A moment hierarchy for spins 1/2 on a polyhedron of 16 triangles and 8 quadrilaterals

All 18 sites have spin s = 1/2. H = Σ J Sᵢ·Sⱼ over 40 bonds:
J = 1 on the path 1–2–…–18, 1–3, 1–4, 2–5, 2–9, 3–10, 3–11, 3–12, 4–14, 5–9, 5–14, 5–15, 6–9, 6–17, 7–17, 8–13, 8–17, 9–13, 10–13, 12–14, 13–18, 14–18, 15–17, 16–18
It has 262,144 states and 8 site symmetries. Enclose its ground-state energy E₀.

Bounds are rounded outwards (lower ones down, upper ones up). Gaps and percentages come from the printed bounds.

Luttinger–Tisza. As a matrix, J + diag(μ) ⪰ 0 for μ = 1 on {1,7,11,16}, 4 on {2,4,6,8,10,12,15,18} and 2 on {3,5,9,13,14,17}. Then H + ½Σ μSᵢ² is a sum of squares, and E₀ ≥ −½Σ μ s(s+1) = −½(4×1×0.75 + 8×4×0.75 + 6×2×0.75) ≥ −18.0000. With s² instead, unentangled states have ⟨H⟩ ≥ −6.0000.

Or split H into solvable pieces and their symmetry images, and add up the minima. S(A) sums the spins on the sites A:
  0.5 S₂·S(1,3,5,9) ≥ −0.5×(1/2)×(2 + 1) = −0.75 [8 images]
  0.25 S(1,2,3)² ≥ 0.25×(1/2)×(3/2) = 0.1875 [8 images]
  0.25 S(2,5,9)² ≥ 0.25×(1/2)×(3/2) = 0.1875 [8 images]
Pairs in several pieces get their full J: 2×0.5 = 1 on 1–2, 1–3, 2–3, 2–5, 2–9, 5–9 (and pairs equivalent by symmetry). Subtract the squares' s(s+1) terms, 12×0.75 = 9. So E₀ ≥ −8×0.75 + 8×0.1875 + 8×0.1875 − 9 = −12. Luttinger–Tisza's optimum would make 0.5 S₂·S(1,3,5,9) ≈ −1.50, below its minimum.

Singlets on 1–3, 2–9, 4–14, 5–15, 6–17, 7–8, 10–11, 12–13, 16–18 give E₀ ≤ −9×0.75 = −6.75.

Matrix-product states of spin 1 keeping 10, 30, 100 and 182 multiplets (2 s) certify E₀ ≤ −9.4792, −9.5693, −9.5729 and −9.5729. From below, minimize ⟨H⟩ over moments that obey ⟨O†O⟩ ≥ 0 for O in a growing span of operators, and two commutator conditions that any ground state meets. Quadratics are Sᵢ·Sⱼ, Sᵢ×Sⱼ and the symmetric traceless tensors SᵢᵃSⱼᵇ. Gaps are relative to the best trial energy, −9.5729:
  the identity and the 18 spins, which is Luttinger–Tisza with the best μ (28 moments, <0.1 s): E₀ ≥ −18.0000, gap 88%
  + quadratics on the 40 bonds (281 moments, 0.2 s): E₀ ≥ −10.3619, gap 8.2%
  + quadratics on 112 pairs within distance 2 (1131 moments, 2 s): E₀ ≥ −10.0773, gap 5.3%
  + quadratics on all 153 pairs (1260 moments, 3 s): E₀ ≥ −9.9694, gap 4.1%
  + ⟨[H, Sᵢ·Sⱼ×Sₖ]⟩ = 0 (1260 moments, 3 s): E₀ ≥ −9.9339, gap 3.8%
  + ⟨[O†, [H, O]]⟩ ≥ 0 (1260 moments, 11 s): E₀ ≥ −9.8791, gap 3.2%
So −0.54884 ≤ E₀/18 ≤ −0.53182. Entanglement gains at least −6 + 9.5729 = 3.5729, and the enclosure's width, 0.3062, is 8.6% of that.

The quadratics gain 8.0306 in reaching −9.9694. That bound falls to −10.2006 (3% of the gain lost) without Sᵢ·Sⱼ, falls to −10.1080 (2% of the gain lost) without Sᵢ×Sⱼ and falls to −9.9893 (under 1% of the gain lost) without the tensors.

Uncertified mean ⟨Sᵢ·Sⱼ⟩ in the last relaxation (trial state in brackets), for 56 of the 153 pairs:
  distance 1: −0.395 (−0.401) on 8 pairs like 1–2, 0.076 (0.200) on 4 pairs like 1–3, −0.301 (−0.327) on 8 pairs like 2–3, −0.314 (−0.350) on 8 pairs like 2–5, −0.279 (−0.308) on 8 pairs like 2–9, 0.033 (0.179) on 4 pairs like 5–9
  distance 2: 0.167 (0.224) on 4 pairs like 1–5
  distance 3: −0.122 (−0.165) on 8 pairs like 1–6
  distance 4: 0.054 (0.158) on 4 pairs like 1–7
The pieces' gap of 25% arises as the trial state's unrounded correlations give 0.5 S₂·S(1,3,5,9) ≈ −0.69 against −0.75, 0.25 S(1,2,3)² ≈ 0.30 against 0.1875 and 0.25 S(2,5,9)² ≈ 0.32 against 0.1875.

With ⟨H⟩ at most the trial energy, quadratics and commutators certify that in any ground state ⟨Sᵢ·Sⱼ⟩, averaged over the 4 pairs like 1–3, is in [−0.203, 0.229], which leaves its sign open. Likewise S(S+1) ≤ 3.5, so the total spin is at most 1.